Sharing out the kinetic energy in H₇⁶⁺ as a piece of the triangular lattice

Nuclei 1–7, each of charge 1, are fixed in the xy plane at (0,2), (1,1), (2,0), (2,2), (4,0), (5,1) and (7,1), with x in units of 0.3 and y in units of 0.3√3. An electron in ℝ³, at distances r₁, …, r₇ from them, has H = −½Δ − 1/r₁ − … − 1/r₇ in atomic units. How well do fragments of fewer than 7 nuclei bound its ground energy E from below?

Bounds are rounded outwards (lower ones down, upper ones up). Gaps, and the percentages of them closed, come from the printed bounds.

The point group is Cs, and no two sites are equivalent. The distances are
site | to 1 | to 2 | to 3 | to 4 | to 5 | to 6 | to 7
1 | 0 | 0.6 | 1.2 | 0.6 | 1.59 | 1.59 | 2.16
2 | 0.6 | 0 | 0.6 | 0.6 | 1.04 | 1.2 | 1.8
3 | 1.2 | 0.6 | 0 | 1.04 | 0.6 | 1.04 | 1.59
4 | 0.6 | 0.6 | 1.04 | 0 | 1.2 | 1.04 | 1.59
5 | 1.59 | 1.04 | 0.6 | 1.2 | 0 | 0.6 | 1.04
6 | 1.59 | 1.2 | 1.04 | 1.04 | 0.6 | 0 | 0.6
7 | 2.16 | 1.8 | 1.59 | 1.59 | 1.04 | 0.6 | 0

If H is an average of Hamiltonians with charges on fewer sites, E is at least the average of their ground energies, since H's ground state is a trial state for each of these fragments. Single atoms do best with charge 7 each and the weights 1/7, 1/7, 1/7, 1/7, 1/7, 1/7 and 1/7, which gives E ≥ −24.5. For more sites, a search with linear programs picks weights, and charges in steps of 0.5. Beyond pairs it skips some sets of sites, favouring the most spread out. Pairs are certified in spheroidal coordinates, larger fragments by Birman–Schwinger.

With nearest-neighbour pairs:
−½Δ − 3.5/r₁ − 3.5/r₂ (sites 0.6 apart) ≥ −13.21, weight 1/7
−½Δ − 3.5/r₁ − 3.5/r₄ (sites 0.6 apart) ≥ −13.21, weight 1/7
−½Δ − 3.5/r₂ − 3.5/r₄ (sites 0.6 apart) ≥ −13.21, weight 1/7
−½Δ − 3.5/r₃ − 3.5/r₅ (sites 0.6 apart) ≥ −13.21, weight 2/7
−½Δ − 3.5/r₆ − 3.5/r₇ (sites 0.6 apart) ≥ −13.21, weight 2/7
The charges add up: (1/7)(3.5) + (1/7)(3.5) = 1 on {1}; (1/7)(3.5) + (1/7)(3.5) = 1 on {2}; (2/7)(3.5) = 1 on {3}; (1/7)(3.5) + (1/7)(3.5) = 1 on {4}; (2/7)(3.5) = 1 on {5}; (2/7)(3.5) = 1 on {6}; (2/7)(3.5) = 1 on {7}. So E ≥ −(1/7)(13.21) − (1/7)(13.21) − (1/7)(13.21) − (2/7)(13.21) − (2/7)(13.21) ≥ −13.21.

With all pairs:
−½Δ − 3.5/r₁ − 3.5/r₅ (sites 1.59 apart) ≥ −8.54, weight 1/7
−½Δ − 3.5/r₁ − 3.5/r₆ (sites 1.59 apart) ≥ −8.54, weight 1/7
−½Δ − 3.5/r₂ − 3.5/r₆ (sites 1.2 apart) ≥ −9.55, weight 1/7
−½Δ − 3.5/r₂ − 3.5/r₇ (sites 1.8 apart) ≥ −8.19, weight 1/7
−½Δ − 3.5/r₃ − 3.5/r₄ (sites 1.04 apart) ≥ −10.19, weight 1/7
−½Δ − 3.5/r₃ − 3.5/r₇ (sites 1.59 apart) ≥ −8.54, weight 1/7
−½Δ − 3.5/r₄ − 3.5/r₅ (sites 1.2 apart) ≥ −9.55, weight 1/7
The charges add up: (1/7)(3.5) + (1/7)(3.5) = 1 on {1}; (1/7)(3.5) + (1/7)(3.5) = 1 on {2}; (1/7)(3.5) + (1/7)(3.5) = 1 on {3}; (1/7)(3.5) + (1/7)(3.5) = 1 on {4}; (1/7)(3.5) + (1/7)(3.5) = 1 on {5}; (1/7)(3.5) + (1/7)(3.5) = 1 on {6}; (1/7)(3.5) + (1/7)(3.5) = 1 on {7}. So E ≥ −(1/7)(8.54) − (1/7)(8.54) − (1/7)(9.55) − (1/7)(8.19) − (1/7)(10.19) − (1/7)(8.54) − (1/7)(9.55) ≥ −9.02.

With triples:
−½Δ − 1.5/r₁ − 2/r₂ − 2.5/r₇ (sites 0.6, 2.16, 1.8 apart) ≥ −5.77, weight 1/8
−½Δ − 3/r₁ − 2.5/r₃ − 2.5/r₆ (sites 1.2, 1.59, 1.04 apart) ≥ −8.83, weight 13/48
−½Δ − 3/r₂ − 2/r₅ − 2/r₇ (sites 1.04, 1.8, 1.04 apart) ≥ −7.85, weight 3/40
−½Δ − 3/r₂ − 2/r₅ − 2.5/r₇ ≥ −8.22, weight 7/40
−½Δ − 2/r₃ − 2.5/r₄ − 2/r₆ (sites 1.04, 1.04, 1.04 apart) ≥ −7.58, weight 1/8
−½Δ − 2.5/r₃ − 3/r₄ − 2.5/r₆ ≥ −10.05, weight 7/240
−½Δ − 3/r₄ − 2.5/r₅ − 0.5/r₇ (sites 1.2, 1.59, 1.04 apart) ≥ −7.16, weight 1/5
The charges add up: (1/8)(1.5) + (13/48)(3) = 1 on {1}; (1/8)(2) + (3/40)(3) + (7/40)(3) = 1 on {2}; (13/48)(2.5) + (1/8)(2) + (7/240)(2.5) = 1 on {3}; (1/8)(2.5) + (7/240)(3) + (1/5)(3) = 1 on {4}; (3/40)(2) + (7/40)(2) + (1/5)(2.5) = 1 on {5}; (13/48)(2.5) + (1/8)(2) + (7/240)(2.5) = 1 on {6}; (1/8)(2.5) + (3/40)(2) + (7/40)(2.5) + (1/5)(0.5) = 1 on {7}. So E ≥ −(1/8)(5.77) − (13/48)(8.83) − (3/40)(7.85) − (7/40)(8.22) − (1/8)(7.58) − (7/240)(10.05) − (1/5)(7.16) ≥ −7.82.

With quadruples:
−½Δ − 2.5/r₁ − 2/r₃ − 2/r₆ − 0.5/r₇ (sites 1.2, 1.59, 2.16, 1.04, 1.59, 0.6 apart) ≥ −7.01, weight 2/5
−½Δ − 2/r₂ − 1.5/r₄ − 2/r₅ − 1/r₇ (sites 0.6, 1.04, 1.8, 1.2, 1.59, 1.04 apart) ≥ −7.15, weight 1/5
−½Δ − 2/r₂ − 1.5/r₄ − 2/r₅ − 2/r₇ ≥ −7.90, weight 3/10
−½Δ − 2/r₃ − 2.5/r₄ − 2/r₆ (sites 1.04, 1.04, 1.04 apart) ≥ −7.58, weight 1/10
The charges add up: (2/5)(2.5) = 1 on {1}; (1/5)(2) + (3/10)(2) = 1 on {2}; (2/5)(2) + (1/10)(2) = 1 on {3}; (1/5)(1.5) + (3/10)(1.5) + (1/10)(2.5) = 1 on {4}; (1/5)(2) + (3/10)(2) = 1 on {5}; (2/5)(2) + (1/10)(2) = 1 on {6}; (2/5)(0.5) + (1/5)(1) + (3/10)(2) = 1 on {7}. So E ≥ −(2/5)(7.01) − (1/5)(7.15) − (3/10)(7.90) − (1/10)(7.58) ≥ −7.37.

All 7 nuclei together, with 9 Sturmian shells each, give −7.0674 ≤ E ≤ −7.0582 in 1.4 s. Gaps are measured from −7.0582.
fragments | site sets tried | lower | gap/(−E) | previous gap closed | added time
atoms | 7 | −24.5 | 247% | – | –
nearest-neighbour pairs | 7 | −13.21 | 87% | 65% | 0.1 s
all pairs | 21 | −9.02 | 28% | 68% | 0.4 s
triples | 11 | −7.82 | 11% | 61% | 18 s
quadruples | 9 | −7.37 | 4.4% | 59% | 29 s

By weight, the chosen pairs are 1.43 apart, against 1.11 over all 21 pairs. Searching again without one pair takes −9.02 to −9.07 for {1,5}, −9.07 for {3,4}, −9.07 for {1,6}, −9.07 for {2,7}, −9.07 for {4,5}, −9.06 for {2,6} and −9.06 for {3,7}. The pair bound lets each fragment choose its own state, with these uncertified moments:
state | ⟨−½Δ⟩ | ⟨1/r⟩ at 1 | ⟨1/r⟩ at 2 | ⟨1/r⟩ at 3 | ⟨1/r⟩ at 4 | ⟨1/r⟩ at 5 | ⟨1/r⟩ at 6 | ⟨1/r⟩ at 7
{1,5}, charges 3.5, 3.5 | 5.52 | 2.01 | – | – | – | 2.01 | – | –
{1,6}, charges 3.5, 3.5 | 5.52 | 2.01 | – | – | – | – | 2.01 | –
{2,6}, charges 3.5, 3.5 | 5.35 | – | 2.13 | – | – | – | 2.13 | –
{2,7}, charges 3.5, 3.5 | 5.69 | – | 1.98 | – | – | – | – | 1.98
{3,4}, charges 3.5, 3.5 | 5.45 | – | – | 2.23 | 2.23 | – | – | –
{3,7}, charges 3.5, 3.5 | 5.52 | – | – | 2.01 | – | – | – | 2.01
{4,5}, charges 3.5, 3.5 | 5.35 | – | – | – | 2.13 | 2.13 | – | –
all 7 | 2.2 | 1.12 | 1.63 | 1.52 | 1.45 | 1.41 | 1.30 | 0.795
On average they pay 5.49 of kinetic energy for 14.5 of attraction, where the real state pays 2.2 for 9.3.

The nuclei repel by at least 22.51, so the −13.21 from nearest-neighbour pairs, unlike the atoms' bound, puts this geometry above −0.5, the energy of hydrogen and 6 distant bare nuclei.